A renormalized lower bound for the Heisenberg chain in a field

Each site n ∈ ℤ has a spin ½, with Pauli matrices Xₙ, Yₙ, Zₙ, and

H = Σₙ [YₙYₙ₊₁ + ZₙZₙ₊₁ + XₙXₙ₊₁ − 0.25 Zₙ].

Bound the ground-state energy per site, e, by consistent marginals that a matrix-product tensor compresses.

Bounds are rounded outwards (lower ones down, upper ones up). Gaps come from the printed numbers.

Turning every second spin by π about z makes the summand −YₙYₙ₊₁ + ZₙZₙ₊₁ − XₙXₙ₊₁ − 0.25 Zₙ, and all below is in that frame. Take the matrix-product state with A(↑) = [[3, 2], [−2, 0]] and A(↓) = [[−3, 2], [−2, 0]]. On the entries 11, 12, 22 of a symmetric M, its transfer map M → ΣAMAᵀ is [[18, 0, 8], [0, −8, 0], [8, 0, 0]], with leading eigenvalue 9 + √145 ≈ 21.04. Contracting with the fixed point [[0.725, 0], [0, 0.275]] (shown rounded) on both sides gives ⟨YₙYₙ₊₁⟩ = 0.56833, ⟨ZₙZₙ₊₁⟩ = −0.56833, ⟨XₙXₙ₊₁⟩ = 0.56784 and ⟨Zₙ⟩ = 0.00000, so e ≤ −1.7045. Bond dimension χ = 48 gives e ≤ −1.7760. The best product state found has −1.0078, which puts the correlation energy at about 0.7682. Gaps to −1.7760, in brackets below, are fractions of that.

Minimizing the energy over density matrices of a window whose left and right marginals agree gives e ≥ −3.00001 on 2 sites (159%), −2.005 on 3 (30%), −2.00001 on 4 (29%), −1.869 on 5 (12%), −1.869 on 6 (12%), −1.826 on 7 (6.5%) and −1.826 on 8 (6.5%), the last in 22 s.

Beyond six sites, keep only ω = (1⊗W⊗1)ρ(1⊗W⊗1)ᵀ, of side 4χ², where W sends the inner spins to the product of their matrices: ↑↑ → [[5, 6], [−6, −4]], ↑↓ → [[−13, 6], [6, −4]], ↓↑ → [[−13, −6], [−6, −4]], ↓↓ → [[5, −6], [6, −4]], and so on. If R and L multiply in one more spin's matrix on the right and on the left, the next length's ω′ ⪰ 0 has tr_right ω′ = (1⊗R)ω(1⊗R)ᵀ and tr_left ω′ = (L⊗1)ω(L⊗1)ᵀ. The state is also averaged over the rotation by π about z, which the six-site ρ must respect. The true state meets all these conditions whatever the tensor, so each entry below is a lower bound on e. A column ends when it stalls, closes the gap or reaches a preset length.

sites | side of ρ | the tensor above | a χ = 3 tensor with energy −1.747 | a χ = 4 tensor with energy −1.7678
8 | 256 | −1.826 (6.5%), 0.1 s | −1.826 (6.5%), 0.3 s | −1.826 (6.5%), 4 s
12 | 4096 | −1.813 (4.8%), 0.3 s | −1.798 (2.9%), 1 s | −1.797 (2.7%), 17 s
16 | 65536 | −1.812 (4.7%), 0.2 s | −1.791 (2.0%), 2 s | −1.788 (1.6%), 28 s
24 | 2²⁴ | −1.812 (4.7%), 0.4 s | −1.788 (1.6%), 3 s | −1.7827 (0.87%), 58 s
32 | 2³² | not run | −1.788 (1.6%), 8 s | not run

Compression leaves a gap of 0.0067 at best in this table, 7.5 times smaller than the 0.0500 of eight full sites. A random χ = 2 tensor gives −1.817 (5.3%) on 12 sites. Altogether −1.7827 ≤ e ≤ −1.7760. The lower bound comes from the table's entry for 24 sites and χ = 4, and the upper from the state with χ = 48, by separate certificates that are not printed.

uncertified mean, in the turned frame | optimum on 24 sites, χ = 4 | a trial state of large χ
YₙYₙ₊₁ | 0.5933 | 0.5910
ZₙZₙ₊₁ | −0.5875 | −0.5868
XₙXₙ₊₁ | 0.5943 | 0.5911
Zₙ | 0.0303 | 0.0281